The ground-state spin of Mn₁₁ as an 11-site fragment of the triangular lattice

Sites 1…7, 9, 10 are Mn⁴⁺ (s = 3/2); sites 8, 11 are Mn³⁺ (s = 2). H = Σ J Sᵢ·Sⱼ over 17 bonds (model values, cm⁻¹):
J = 40 on the path 3–4–…–7, 1–2, 1–4, 1–5, 2–5, 2–6, 3–8, 3–9, 4–9, 6–10, 7–10, 7–11, 8–9, 10–11
Without diagonalizing, which total spin from 1/2 to 35/2 has the least energy E(S)? M is the total Sᶻ.

Bounds are rounded outwards (lower ones down, upper ones up). Differences and the percentage come from the printed bounds.

Lieb–Mattis fails on the loop 1–2–5–1, with its 3 antiferromagnetic bonds. A best collinear state turns 2, 4, 7, 8, 10 down and frustrates 1–5, 3–9, 5–6, 7–10, for an energy −1650 + 2×360 = −930 and |M| = 3/2. Others tie with it at |M| = 1/2.

S(A) sums the spins on the sites A, and a ⊗ b → c gives the sizes of two spins and of their sum. In a coupled state Sᵢ acts as gᵢS(A) (projection theorem), with g = 1 at first. Joining A to B adds the energy K times the product S(A)·S(B), where K = Σ J gᵢgⱼ over the bonds between them:
  Align S(3,9) to 3: g = 1/2, inner bonds 40×2.25 = 90.
  Align S(4,8) to 7/2: g = 3/7 for s = 3/2 and 4/7 for s = 2.
  Align S(6,11) to 7/2: g = 3/7 for s = 3/2 and 4/7 for s = 2.
  Align S(7,10) to 3: g = 1/2, inner bonds 40×2.25 = 90.
  S(6,11) with S(7,10), 7/2 ⊗ 3 → 1/2: product (0.75 − 15.75 − 12)/2 = −13.5, K = 2×40×(3/7)×(1/2) + 2×40×(1/2)×(4/7) = 40, energy −540; g scales by (15.75 − 13.5)/0.75 = 3 and −2.
  S₁ with S(6,7,10,11), 3/2 ⊗ 1/2 → 2: product (6 − 3.75 − 0.75)/2 = 0.75, K = 0, energy 0; g scales by (3.75 + 0.75)/6 = 3/4 and 1/4.
  S(1,6,7,10,11) with S₅, 2 ⊗ 3/2 → 5/2: product (8.75 − 6 − 3.75)/2 = −0.5, K = 40×(3/4) + 40×(9/28) = 300/7, energy −150/7; g scales by (6 − 0.5)/8.75 = 22/35 and 13/35.
  S(1,5,6,7,10,11) with S₂, 5/2 ⊗ 3/2 → 1: product (2 − 8.75 − 3.75)/2 = −5.25, K = 40×(33/70) + 40×(13/35) + 40×(99/490) = 2048/49, energy −1536/7; g scales by (8.75 − 5.25)/2 = 7/4 and −3/4.
  S(1,2,5,6,7,10,11) with S(3,9), 1 ⊗ 3 → 4: product (20 − 2 − 12)/2 = 3, K = 0, energy 0; g scales by (2 + 3)/20 = 1/4 and 3/4.
  S(1,2,3,5,6,7,9,10,11) with S(4,8), 4 ⊗ 7/2 → 1/2: product (0.75 − 20 − 15.75)/2 = −17.5, K = 40×(33/160)×(3/7) + 2×40×(3/8)×(3/7) + 2×40×(3/8)×(4/7) + 40×(13/80)×(3/7) = 1017/28, energy −635.625.
So min E ≤ 2×90 − 540 − 150/7 − 1536/7 − 635.625 = −69243/56, with S = 1/2. A matrix-product state certifies E(1/2) ≤ −1302.5. Any sector with a lower bound above that is out.

Split H − 120M into solvable pieces, whose minima add up to a lower bound. M′ is a piece's own M:
  40 S₁·S₂ − 60M′ is least at 3/2 ⊗ 3/2 → 1: 40×(−2.75) − 60×1 = −170
  8 S₃·S₈ − 20M′ is least at 3/2 ⊗ 2 → 3/2: 8×(−3) − 20×(3/2) = −54; likewise S₇·S₁₁, S₈·S₉ and S₁₀·S₁₁
  20 S(1,4,5)² − 60M′ is least at spin 1/2: 20×0.75 − 60×(1/2) = −15; likewise S(2,5,6)²
  12 S(3,4,9)² − 20M′ is least at spin 1/2: 12×0.75 − 20×(1/2) = −1; likewise S(6,7,10)²
  8 S(3,8,9)² − 40M′ is least at spin 2: 8×6 − 40×2 = −32; likewise S(7,10,11)²
  16 S(3,9)·S(4,8) − 40M′ is least at 3 ⊗ 7/2 → 3/2: 16×(−12) − 40×(3/2) = −252; likewise S(6,11)·S(7,10)
Bonds in several pieces get their full J: 24 + 16 = 40 on 3–4, 3–9; 2×16 + 8 = 40 on 3–8 (and bonds equivalent by symmetry). The pieces' fields total 2×60 = 120 on 1, 2, 5; 2×40 + 2×20 = 120 on 3, 7…11; 60 + 40 + 20 = 120 on 4, 6. Subtract the squares' s(s+1) terms, 936. The sum is −170 − 4×54 − 2×15 − 2×1 − 2×32 − 2×252 − 936 = −1922, so at M = S, E(S) ≥ −1922 + 120S. That reaches −1302.5 at S ≈ 5.16, and excludes S ≥ 11/2.

A moment bound minimizes ⟨H⟩ requiring only ⟨O†O⟩ ≥ 0 for spin polynomials O of a given degree (at degree 3, scalars and vectors on connected sites), and that S² acts as S(S+1) in the moments used. Optimality adds two facts about a sector's lowest state: ⟨[H, Sᵢ·Sⱼ×Sₖ]⟩ = 0, and ⟨[O, [H, O]]⟩ ≥ 0 for O = Σ c Sᵢ·Sⱼ. Certified bounds on E(S) (costs are for S = 1/2), with a dash where one wasn't run:
S | multiplets | degree 1 (21 moments, <0.1 s) ≥ | degree 2 (442, 0.4 s) ≥ | + optimality (442, 0.7 s) ≥ | + degree 3 (1356, 2 s) ≥ | trial ≤
1/2 | 39,050 | −1638.6 | −1314.8 | −1312.6 | −1304.8 | −1302.5
3/2 | 71,501 | −1623.1 | −1291.7 | −1289.0 | −1280.8 | −1274.1
5/2 | 92,510 | −1585.1 | −1249.8 | – | – | –
7/2 | 100,130 | −1529.7 | −1190.3 | – | – | –
9/2 | 95,470 | −1458.4 | −1113.1 | – | – | –
The spins not listed are already excluded.

Degree 1 removes none; degree 2 removes S = 3/2 to 9/2. E(1/2) is enclosed to 2.3 cm⁻¹ (0.18% of 1302.5). So the ground state has S = 1/2. The lowest level of another spin lies between −1280.8 + 1302.5 = 21.7 and −1274.1 + 1304.8 = 30.7 cm⁻¹ higher.

Uncertified, symmetrized ⟨Sᵢ·Sⱼ⟩ at S = 1/2 in the last relaxation (trial state in brackets), for one bond of each symmetry class: −3.05 (−3.07) on 1–2, −1.60 (−1.60) on 1–4, −0.49 (−0.45) on 1–5, −2.62 (−2.62) on 3–4, −3.92 (−3.93) on 3–8, 2.24 (2.25) on 3–9, −1.85 (−1.85) on 4–5.